Local energies of the spin-1 XY chain with a field along z

Each site n ∈ ℤ has a spin Sₙ of length 1 (ħ = 1), and

H = Σₙ [−SˣₙSˣₙ₊₁ − 0.75 SʸₙSʸₙ₊₁ − 2 Sᶻₙ].

Bound the ground-state energy per site, e, by Barta's inequality with Jastrow functions.

Bounds are rounded outwards (lower ones down, upper ones and ⟨H⟩ up), but a fraction's decimal after ≈ is rounded to the nearest. Gaps come from the printed bounds.

No off-diagonal element in the z basis is positive. The ground state is then nonnegative, so for any ψ > 0, e is an average of the local energy Hψ/ψ per site over configurations, and at least its minimum. For spins of length s and z component m, put ψ = φ Π √binomial(2s, s + m). A step from m to m ± 1 then contributes s ∓ m in place of a square root. In patterns, +, 0 and − are m = 1, 0 and −1.

For φ = 1 the local energy is −2.25 on the repeated pattern +, −1 on 0, 1.75 on −, −2 on +0, −25/12 on ++0 and −2.125 on +++0, and a search of all patterns finds nothing lower than −2.25.

For φ = Πₙ u^(Sᶻₙ), lowering Sᶻₙ and lowering Sᶻₙ₊₁ multiplies φ by u⁻²; lowering Sᶻₙ and raising Sᶻₙ₊₁, by 1.

pattern | local energy | at u = 3
+ | −2 − 0.25u⁻² | −2.0278
0 | −0.875 − 0.0625(u⁻² + u²) | −1.4444
− | 2 − 0.25u² | −0.2500
+0 | −1.875 − 0.125u⁻² | −1.8889
++0 | −23/12 − (1/6)u⁻² | −1.9352
+++0 | −1.9375 − 0.1875u⁻² | −1.9583

Each piece of the local energy depends on at most two consecutive spins, so a configuration is a path through overlapping words, and the lowest is a cycle. The table shows a few, including the lowest from a search of them all, the pattern +, so e ≥ −73/36 ≈ −2.0278. In units of 1/36, the pieces that depend on a word's last spin and on none later add up to −73 on ++, −32 on +0, 9 on +−, −104 on 0+, −52 on 00, 0 on 0−, −135 on −+, −72 on −0, −9 on −−. With V equal to 0 on +, −31 on 0, −62 on −, adding V(word without its first spin) − V(word without its last) brings each to −73 or more.

For φ = Πₙ u^(Sᶻₙ) v^((Sᶻₙ)²) w^(SᶻₙSᶻₙ₊₁), lowering Sᶻₙ and lowering Sᶻₙ₊₁ multiplies φ by u⁻² v^(−2Sᶻₙ − 2Sᶻₙ₊₁ + 2) w^(−Sᶻₙ₋₁ − Sᶻₙ − Sᶻₙ₊₁ − Sᶻₙ₊₂ + 1); lowering Sᶻₙ and raising Sᶻₙ₊₁, by v^(−2Sᶻₙ + 2Sᶻₙ₊₁ + 2) w^(−Sᶻₙ₋₁ + Sᶻₙ − Sᶻₙ₊₁ + Sᶻₙ₊₂ − 1).

pattern | local energy | at u = 10/3, v = 9/8, w = 9/8
+ | −2 − 0.25u⁻²v⁻²w⁻³ | −2.0125
0 | −0.0625(u⁻²v²w + u²v²w) − 0.875v²w⁻¹ | −1.9812
− | 2 − 0.25u²v⁻²w⁻³ | 0.4585
+0 | −1 − 0.125u⁻²w⁻¹ − 0.875w | −1.9944
+− | −1.75v⁻²w³ | −1.9688
+00 | −1.25 − (1/12)u⁻² − (1/48)(u⁻²v²w⁻¹ + u²v²w³) − (7/24)v²w⁻¹ | −2.0049
+000 | −0.9375 − 0.0625u⁻² − 0.03125(u⁻²v² + u²v²w²) − 0.21875(v²w⁻² + v²) | −1.9985

With words of four spins, the search finds no cycle below the pattern +, so e ≥ −2.0125.

A matrix-product state of bond dimension 16 gives e ≤ −2.0070. Each row below optimizes one factor for every product of z components of its type. The factors printed above were simplified, so a row of the same type can do better. A gap is the distance to −2.0070 as a fraction of |e| ≈ 2.0070.

products | factors | e ≥ | gap | some lowest patterns | ⟨H⟩ in ψ | time
one site | 2 | −2.0143 | 0.36% | +, 0, − | −1.988 | 0.03 s
pairs, distance ≤ 1 | 3 | −2.0119 | 0.24% | +, 0, +− | −1.992 | 0.04 s
pairs, distance ≤ 2 | 4 | −2.0107 | 0.18% | +, ++−, +00 | −1.994 | 0.06 s
pairs, distance ≤ 3 | 5 | −2.0105 | 0.17% | +, +−, +00 | −1.994 | 0.08 s
pairs, distance ≤ 4 | 6 | −2.0100 | 0.15% | +, ++00, ++−+− | not computed | 0.6 s
degree ≤ 4, distance ≤ 2 | 14 | −2.0095 | 0.12% | +, 0, +0 | −1.9972 | 0.3 s
degree ≤ 4, distance ≤ 3 | 27 | −2.0086 | 0.080% | +, 0, +0 | −1.9994 | 1 s

So local energies and that state give −2.0086 ≤ e ≤ −2.0070. The lower bound comes from the optimized factors of the row “degree ≤ 4, distance ≤ 3”, by a separate certificate that is not printed. For comparison, locally translation-invariant density matrices on four spins give e ≥ −2.0092 (0.05 s), a gap of 0.0022, which is 1.4 times wider than the 0.0016 of local energies.